A particle in a convex heptagon

The vertices are A(0, 0), B(4, 0), C(8, 2), D(8, 5), E(6, 7), F(3, 7) and G(1, 6). Bound the lowest eigenvalue λ of the continuum −∇² with hard walls.

Bounds are rounded outwards (lower ones down, upper ones up), and mean energies are rounded up. Gaps and errors come from the printed bounds.

Each side has a linear function d that vanishes on it, and a point's distance from it is d/|∇d|.

side | function | length | value at (4, 4) | length/distance
AB | d₁ = y | 4 | 4 | 1
BC | d₂ = 2y + 4 − x | 2√5 | 8 | 5/4
CD | d₃ = 8 − x | 3 | 4 | 3/4
DE | d₄ = 13 − x − y | 2√2 | 5 | 4/5
EF | d₅ = 7 − y | 3 | 3 | 1
FG | d₆ = x + 11 − 2y | √5 | 7 | 5/7
GA | d₇ = 6x − y | √37 | 20 | 37/20

The area is S = 45, the perimeter P = 25.619, and the last column adds up to Q = 7.3643. As 6d₂ + 11d₅ + d₇ = 101, the inradius is R ≤ 101/(6√5 + 11 + √37) ≤ 3.312. With j = 2.4048255… the first zero of J₀, the classical inequalities for convex regions give:

name | inequality | bound
Hersch | λ ≥ (π/2R)² | 0.2249
Makai | λ ≥ (πP/4S)² | 0.1999
Faber–Krahn | λ ≥ πj²/S | 0.4037
Pólya–Szegő | λ ≤ j²Q/2S | 0.4733
Pólya | λ ≤ (πP/2S)² | 0.7998

Next, |∇ψ|² = (1/10)(∂xψ − 2∂yψ)² + (5/6)(∂xψ)² + (1/15)(∂xψ + 3∂yψ)². The longest chords in these directions are 3×(1, −2) (between G and B), (23/3)×(1, 0) (between C and (1/3, 2)) and (7/3)×(1, 3) (between F and (2/3, 0)). On a chord t×v, the squared derivative along v costs at least π²/t², so λ ≥ π²(1/90 + 15/1058 + 3/245) ≥ 0.3704.

Barta's bound is the infimum of −∇²φ/φ for a positive φ. With φ = d₁^0.7 d₂^0.3 d₃^0.9 d₄^0.1 d₅^0.9 d₇ that ratio is

0.21/d₁² + 1.05/d₂² + 0.09/d₃² + 0.18/d₄² + 0.09/d₅² − 0.84/(d₁d₂) + 0.14/(d₁d₄) + 1.26/(d₁d₅) + 1.4/(d₁d₇) − 0.54/(d₂d₃) + 0.06/(d₂d₄) + 1.08/(d₂d₅) + 4.8/(d₂d₇) − 0.18/(d₃d₄) + 10.8/(d₃d₇) − 0.18/(d₄d₅) + 1/(d₄d₇) − 1.8/(d₅d₇).

Exact Bernstein coefficients on 9 triangles show it to be at least 0.306. At (4.4, 3.8), where d = (3.8, 7.2, 3.6, 4.8, 3.2, 7.8, 22.6), it is 0.3075. This bound is below Faber–Krahn's.

Crouzeix–Raviart elements prove λ₂ ≥ 0.969, so Temple's bound is mean − variance/(0.969 − mean). The trial states are d₁d₂d₃d₄d₅d₆d₇ times a polynomial. The mean energy and variance below belong to the polynomial that is best for Temple, and Rayleigh's upper bound has its own.

degree | terms | mean | variance | Temple | Rayleigh | gap/Rayleigh | time
0 | 1 | 0.5320 | 0.17305 | 0.1360 | 0.5320 | 74% | 5 ms
1 | 3 | 0.4775 | 0.1268 | 0.2195 | 0.4737 | 54% | 6 ms
2 | 6 | 0.4631 | 0.110 | 0.2456 | 0.4467 | 45% | 7 ms
4 | 15 | 0.4610 | 0.08924 | 0.2853 | 0.4342 | 34% | 10 ms
6 | 28 | 0.4502 | 0.07016 | 0.3149 | 0.4309 | 27% | 20 ms
8 | 45 | 0.44194 | 0.05543 | 0.3367 | 0.42988 | 22% | 30 ms

Lehmann–Goerisch with 856 quintic finite-element functions gives 0.4291707 ≤ λ ≤ 0.4291716. Measured from the latter, Temple's error at degree 8 is about 130 times Rayleigh's. At F, with 153.4°, ψ grows as r^1.17, but these polynomials as r².